Choosing moments to bound the energy of an open chain of 10 sites in the Hubbard model

The 10 sites have one orbital each, and the nine bonds are 1–2–…–10. The Hamiltonian is H = −t Σ hᵢⱼ + U Σ nᵢ↑nᵢ↓, where hᵢⱼ = Σσ (c†ᵢσ cⱼσ + h.c.) hops along a bond. Here t = 1 and U = 6, so energies are in units of t.

E₀ is the lowest energy of this finite lattice model with 10 electrons. Which of eight families of constraints raise a lower bound on it most?

Bounds are rounded outwards (lower ones down, upper ones up). Unless stated otherwise, gaps and percentages come from the printed numbers.

The one-electron levels are ±1.9190, ±1.6825, ±1.3097, ±0.8308 and ±0.2846, so 10 free electrons close a shell below a gap of 0.5692, at a total of −12.05. With the interaction, the best determinant found, which breaks spin symmetry with |n↑ − n↓| up to 0.94, gives E₀ ≤ −2.925, and a Lanczos vector of spin 0 over 63,504 determinants gives E₀ ≤ −3.942. Their difference, 1.017, serves as the correlation energy.

A ground state makes the matrix ⟨A†B⟩ positive semidefinite for A, B in any list of operators, and has ⟨A†(Σnᵢ − 10)⟩ = 0, so the least ⟨H⟩ under these conditions is a lower bound. The first list has 1, cᵢσ, nᵢ, nᵢ↑nᵢ↓, cᵢ↑cᵢ↓, the spins Sᵢ and their adjoints. Averaging over spin rotations, particle–hole conjugation and the symmetry (1↔10, 2↔9, 3↔8, 4↔7, 5↔6) leaves 120 unknown moments, and the bound is −12.054, which up to rounding is no better than dropping the interaction. No state has the optimal moments found. They make site 2 empty, single and double with probabilities p₀ = 0.000, p₁ = 1.000 and p₂ = 0.000, for which Cauchy–Schwarz limits √(⟨h₁₂⟩² + ⟨h₂₃⟩²) to √(8p₁)(√p₀ + √p₂) = 0.00, yet they have √(1.715² + 1.000²) = 1.99.

At site 2 the equations of motion are
  [c₂↑, H] = −c₁↑ − c₃↑ + 6n₂↓c₂↑,
  [n₂↓c₂↑, H] = 6n₂↓c₂↑ − (n₂↓c₁↑ − S⁻₂c₁↓ + c†₁↓c₂↑c₂↓) − (n₂↓c₃↑ − S⁻₂c₃↓ + c†₃↓c₂↑c₂↓).
They suggest some of these eight candidates, each taken together with adjoints, spin-rotated images and i ↔ j:
- Hubbard operators: nᵢ↓cᵢ↑ on the 10 sites
- bond hops: c†ᵢσ cⱼσ′ on the 9 bonds
- spin-dressed electrons: Sᶻᵢcⱼ↑ + S⁻ᵢcⱼ↓ on the 9 bonds
- charge-dressed electrons: nᵢcⱼ↑ on the 9 bonds
- spin-3/2 operators: S⁺ᵢcⱼ↓ on the 9 bonds
- distant pairs: cᵢσ cₖσ′ on the 8 pairs i, k two bonds apart
- three-site density matrices: ρ ⪰ 0 on the 8 connected triples
- stationarity conditions: ⟨[H, A†B]⟩ = 0, true of any eigenstate, for A and B of the form cᵢ↑ or nᵢ↓cᵢ↑

Each round tries every candidate left. The table gives the share of the remaining gap that it closes, and the best is kept. A row ends when its family is kept. We stop after six rounds. Figures for sets whose bounds aren't printed use unrounded values.

candidate | round 1 | round 2 | round 3 | round 4 | round 5 | round 6
Hubbard operators | 89% | 25% | 33%
bond hops | 90% | 38% | 13% | 6% | 3% | 0.2%
spin-dressed electrons | 0% | 27% | 30% | 22%
charge-dressed electrons | 76% | 8% | 2% | 2% | 8%
spin-3/2 operators | 0% | 28% | 10% | 9% | 3% | 3%
distant pairs | 0% | 0% | 0% | 0% | 0% | 1%
three-site density matrices | 93%
stationarity conditions | 0% | 42%

round | added | moments | largest block | seconds for the kept set | E₀ ≥ | gap/correlation energy
1 | three-site density matrices | 269 | 8 | 0.1 | −4.513 | 56%
2 | stationarity conditions | 301 | 8 | 0.1 | −4.274 | 33%
3 | Hubbard operators | 317 | 10 | 0.2 | −4.164 | 22%
4 | spin-dressed electrons | 405 | 19 | 0.4 | −4.115 | 17%
5 | charge-dressed electrons | 549 | 28 | 0.4 | −4.101 | 16%
6 | spin-3/2 operators | 581 | 28 | 0.5 | −4.097 | 15%

The stationarity conditions work together with the three-site density matrices: they raise the bound by under 0.001 in round 1, but by 0.239 in round 2. Once the three-site density matrices are in, the gain from bond hops falls from 7.287 to 0.218. Leaving one family out of the final set multiplies its gap by 1.46 (three-site density matrices), 1.24 (stationarity conditions), 1.44 (Hubbard operators), 1.27 (spin-dressed electrons), 1.08 (charge-dressed electrons) and 1.03 (spin-3/2 operators).

Here are some uncertified moments of the optima found, beside the symmetry-averaged trial state's.

moment | round 1 | round 2 | round 6 | trial state
⟨n₁↑n₁↓⟩ | 0.050 | 0.037 | 0.037 | 0.040
⟨n₂↑n₂↓⟩ | 0.074 | 0.061 | 0.059 | 0.059
⟨n₃↑n₃↓⟩ | 0.066 | 0.061 | 0.058 | 0.057
⟨n₄↑n₄↓⟩ | 0.063 | 0.065 | 0.058 | 0.059
⟨n₅↑n₅↓⟩ | 0.066 | 0.066 | 0.058 | 0.058
⟨h₁₂⟩ | 0.980 | 0.941 | 0.930 | 1.008
⟨h₂₃⟩ | 0.885 | 0.712 | 0.696 | 0.592
⟨h₃₄⟩ | 0.944 | 0.928 | 0.891 | 0.922
⟨h₄₅⟩ | 0.881 | 0.822 | 0.708 | 0.632
⟨h₅₆⟩ | 0.969 | 0.942 | 0.890 | 0.907
⟨S₁·S₂⟩ | −0.467 | −0.529 | −0.521 | −0.584
⟨S₂·S₃⟩ | −0.346 | −0.317 | −0.323 | −0.231
⟨S₃·S₄⟩ | −0.448 | −0.467 | −0.490 | −0.497
⟨S₄·S₅⟩ | −0.354 | −0.367 | −0.338 | −0.261

The mean occupations per one-electron orbital, each rounded on its own, are:

level | round 1 | round 2 | round 6 | trial state
−1.9190 | 1.780 | 1.942 | 1.703 | 1.681
−1.6825 | 1.745 | 1.974 | 1.662 | 1.645
−1.3097 | 1.682 | 1.399 | 1.586 | 1.575
−0.8308 | 1.546 | 1.040 | 1.436 | 1.455
−0.2846 | 1.265 | 0.546 | 1.275 | 1.290
0.2846 | 0.735 | 1.454 | 0.725 | 0.710
0.8308 | 0.455 | 0.960 | 0.564 | 0.545
1.3097 | 0.318 | 0.601 | 0.414 | 0.425
1.6825 | 0.255 | 0.026 | 0.338 | 0.355
1.9190 | 0.220 | 0.058 | 0.297 | 0.319

With the multipliers checked in interval arithmetic, the families kept give −4.097 ≤ E₀ ≤ −3.942. For other values of U, here is the bracket with the first list and Hubbard operators, and the share of it that one more family closes.

U | −8 | −2 | 1 | 2 | 4 | 8 | 16
E₀ ≤ | −43.074 | −17.908 | −9.766 | −7.908 | −5.380 | −3.074 | −1.602
E₀ ≥ | −43.924 | −18.371 | −9.933 | −8.371 | −6.218 | −3.924 | −2.161
bond hops | 6% | 9% | <0.1% | 9% | 14% | 6% | 3%
spin-dressed electrons | 12% | 24% | 53% | 55% | 55% | 56% | 59%
charge-dressed electrons | 19% | 19% | 20% | 19% | 19% | 20% | 16%
spin-3/2 operators | 0% | 0% | 0% | 0% | 0% | 0% | 0%
distant pairs | 0% | 0% | 0% | 0% | 0% | 0% | 0%
three-site density matrices | 60% | 28% | 17% | 28% | 42% | 60% | 75%
stationarity conditions | 0% | 0% | 0% | 0% | 0% | 0% | 0%